Weighted clusters for the spin-1/2 Heisenberg model in a field on the J₁–J₂ kagome lattice, J = (1, 0.4), h = 2

Spins 1/2 sit on the infinite J₁–J₂ kagome lattice. Its 2D cell has three sites (A1 to A3), and A2(1,−1) is A2 shifted by (1,−1) cells. Each cell's twelve bonds form two symmetry classes:
class 1, J₁ = 1: A1–A2, A1–A2(1,−1), A1–A3, A1–A3(0,−1), A2–A3, A2–A3(−1,0) (first neighbours, making a connected net)
class 2, J₂ = 0.4: A1–A2(1,0), A1–A2(0,−1), A1–A3(−1,0), A1–A3(1,−1), A2–A3(0,−1), A2–A3(−1,1) (second neighbours, making separate nets)
H = Σ J Sᵢ·Sⱼ − h Σ Sᶻᵢ counts each bond once, with h = 2 and ħ = 1. Bound the ground-state energy per site, e.

Bounds are rounded outwards (lower ones down, upper ones up). Gaps and percentages come from the printed numbers.

Let c₁, c₂ be the means of ⟨S·S⟩ over each class and m that of ⟨Sᶻ⟩ over the sites. Then e = 2c₁ + 0.8 c₂ − 2m. Let each bond take the field (5/14)|J| from each end. One bond splits by its total Sᶻ, with levels −0.75, 0.25, −3/28, 17/28 in class 1; −0.3, 0.1, −3/70, 17/70 in class 2. Term by term, e ≥ −2 × 0.75 − 2 × 0.3 = −2.1000.

Any state bounds e from above. These repeat a unit along the given cell vectors, perhaps with commuting or disjoint gates on top, so that interval arithmetic can evaluate them on the infinite lattice.
optimized unit | repeated by | e ≤
three unentangled spins | (1,0) (0,1) | −0.5880
three spins with 12 commuting gates exp(−iθSᶻSᶻ), one a bond, in local axes | (1,0) (0,1) | −0.6826
one 15-site cluster | (2,−3) (1,1) | −0.6720
one 15-site cluster joined by three 4-site gates | (2,−3) (1,1) | −0.6951

For Anderson's cluster bound, spread one cell's total couplings, 6 for c₁, 2.4 for c₂ and −6 for m, over the matching terms in a cluster, to make an operator W. Averaged over its symmetry copies, ⟨W⟩ = 3e in the ground state, so e ≥ λ/3 for its lowest eigenvalue λ. The weights can be tuned, and other terms added with weights that cancel over equivalent places, since neither changes that average. These are six of 50 clusters tried with tuned weights, each the best trade-off of bound and simplicity in its size range, except II, picked as a weaker contrast:
I, a class-1 triangle with two of its twelve neighbours: A1, A2, A3, A1(0,1), A3(0,−1)
II, a class-2 triangle with three of its 15 neighbours: A1, A2(1,0), A3(1,−1), A3, A1(1,0), A2(1,−1)
III, a triangle with four of its 13 neighbours: A1, A3, A2(1,0), A2, A1(0,1), A1(1,0), A2(1,−1)
IV, a class-1 triangle with six of its twelve neighbours: A1, A2, A3, A1(0,1), A2(1,0), A3(−1,0), A3(0,−1), A1(−1,1), A2(1,−1)
V, a class-2 triangle with nine of its 15 neighbours: A1, A2(1,0), A3(1,−1), A3, A1(1,0), A2(1,−1), A2, A1(0,1), A3(1,0), A3(0,−1), A1(1,−1), A2(2,−1)
VI, a triangle with nine of its 13 neighbours and two further sites: A1, A3, A2(1,0), A3(1,−1), A1(1,0), A2(1,−1), A2, A1(0,1), A3(1,0), A3(0,−1), A2(0,1), A1(−1,1), A1(1,−1), A2(2,−1)

The table has certified lower bounds on e, with the number of free weights in brackets. The gap is from a row's best bound to the best trial state's energy, relative to that energy's magnitude, 0.6951.
cluster | sites | bonds by class | equal weights | tuned weights | added pair terms | added three-site terms | gap | seconds
I | 5 | 5+2 | −0.9829 | −0.8648 (4) | −0.8604 (8) | −0.8347 (11) | 20% | 0.2
II | 6 | 6+6 | −0.9271 | none free | none free | none free | 33% | 0.2
III | 7 | 8+5 | −0.9200 | −0.7845 (9) | −0.7823 (23) | −0.7477 (55) | 7.6% | 0.5
IV | 9 | 12+6 | −0.8439 | −0.7565 (3) | −0.7491 (7) | −0.7367 (16) | 6.0% | 1
V | 12 | 18+12 | −0.7641 | −0.7365 (3) | −0.7330 (7) | −0.7249 (16) | 4.3% | 4
VI | 14 | 20+15 | −0.7951 | −0.7310 (25) | −0.7236 (101) | not run | 4.1% | 60
On VI, tuned weights close 64% of the gap from −0.7951 and added pair terms 7.4%. The 5 sites of I beat the 6 of II by 0.0924.

Number the sites of V from 1 to 12. Each row's terms share its weight evenly.
for | terms | equal weight | mean in a ground state of that W | tuned weight
c₁ | 1–4, 1–6, 2–4, 2–5, 3–5, 3–6 | 2 | −0.115 | 2.97
c₁ | 1–7, 1–10, 2–8, 2–9, 3–11, 3–12, 4–7, 4–8, 5–9, 5–12, 6–10, 6–11 | 4 | −0.212 | 3.03
c₂ | 1–2, 1–3, 2–3, 4–5, 4–6, 5–6 | 1.2 | −0.130 | 1.99
c₂ | 7–8, 7–10, 8–9, 9–12, 10–11, 11–12 | 1.2 | −0.049 | 0.41
m | 1, 2, 3, 4, 5, 6 | −3 | 0.111 | −4.4
m | 7, 8, 9, 10, 11, 12 | −3 | 0.223 | −1.6
Equal weights let m be 0.111 on site 1 but 0.223 on the equivalent site 7. Tuning gives these two terms the weights −0.73 and −0.27, and both means become 0.168 in a mixture of the tuned W's lowest states. For total Sᶻ = 0, 1, 2, 3, 4, W's lowest levels are −1.8619, −2.0694, −2.2093, −2.2085, −2.1198, and no other sector goes below the least of them. With these rounded weights, interval Cholesky factorization proves W ≥ −2.2094, so e ≥ −0.7365.

That optimum still tells apart operators that the lattice makes equivalent. Added terms equalize the set below, the best of up to four tried, using one of the four further free weights.
added terms | mean beforehand | weight
SˣSˣ + SʸSʸ on 1–2, 1–3, 2–3, 4–5, 4–6, 5–6 | −0.066 | −1.08
SˣSˣ + SʸSʸ on 7–8, 7–10, 8–9, 9–12, 10–11, 11–12 | −0.047 | 1.08
The six earlier weights are now 2.92, 3.08, 2.9, −0.5, −5.03, −0.97. With this rounding, W ≥ −2.1991, so e ≥ −0.7331, a gain of 0.0034. The table's −0.7330 comes from a separate certificate, with all seven free weights tuned to seven decimals.

The best lower bound is the table's entry for VI with added pair terms, whose certificate isn't printed. So −0.7236 ≤ e ≤ −0.6951, which is 0.1071 to 0.1356 below the unentangled state's −0.5880. Diagonalizing 12 sites with periods (2,0) (0,2) gives an uncertified −0.7131.
uncertified mean | optimum of cluster VI | best trial state | difference × coefficient in e
c₁ | −0.1441 | −0.1488 | −0.0094
c₂ | −0.0747 | −0.0523 | 0.0179
m | 0.1878 | 0.1779 | 0.0198
The last column adds up to 0.0283, which differs from cluster VI's gap of 0.0285 owing to rounding.

Retuning cluster V, without added terms, at other values of h gives these bounds, beside its uncertified means:
h | e ≥ | c₁ | c₂ | m
0.5 | −0.5681 | −0.21 | −0.18 | 0.03
1 | −0.5963 | −0.19 | −0.16 | 0.08
1.5 | −0.6531 | −0.16 | −0.11 | 0.17
2.5 | −0.8358 | −0.09 | −0.05 | 0.24
3 | −0.9635 | −0.04 | −0.02 | 0.29
4 | −1.3167 | 0.12 | 0.12 | 0.42
Used as a trial state at another h, the original ground state has energy e + (−m)(h − 2), which can't be below that row's bound. Since e ≤ −0.6951, h = 3 gives m ≤ (−0.9635 + 0.6951)/(−1) ≤ 0.269 and h = 1 gives m ≥ (−0.5963 + 0.6951)/1 ≥ 0.098.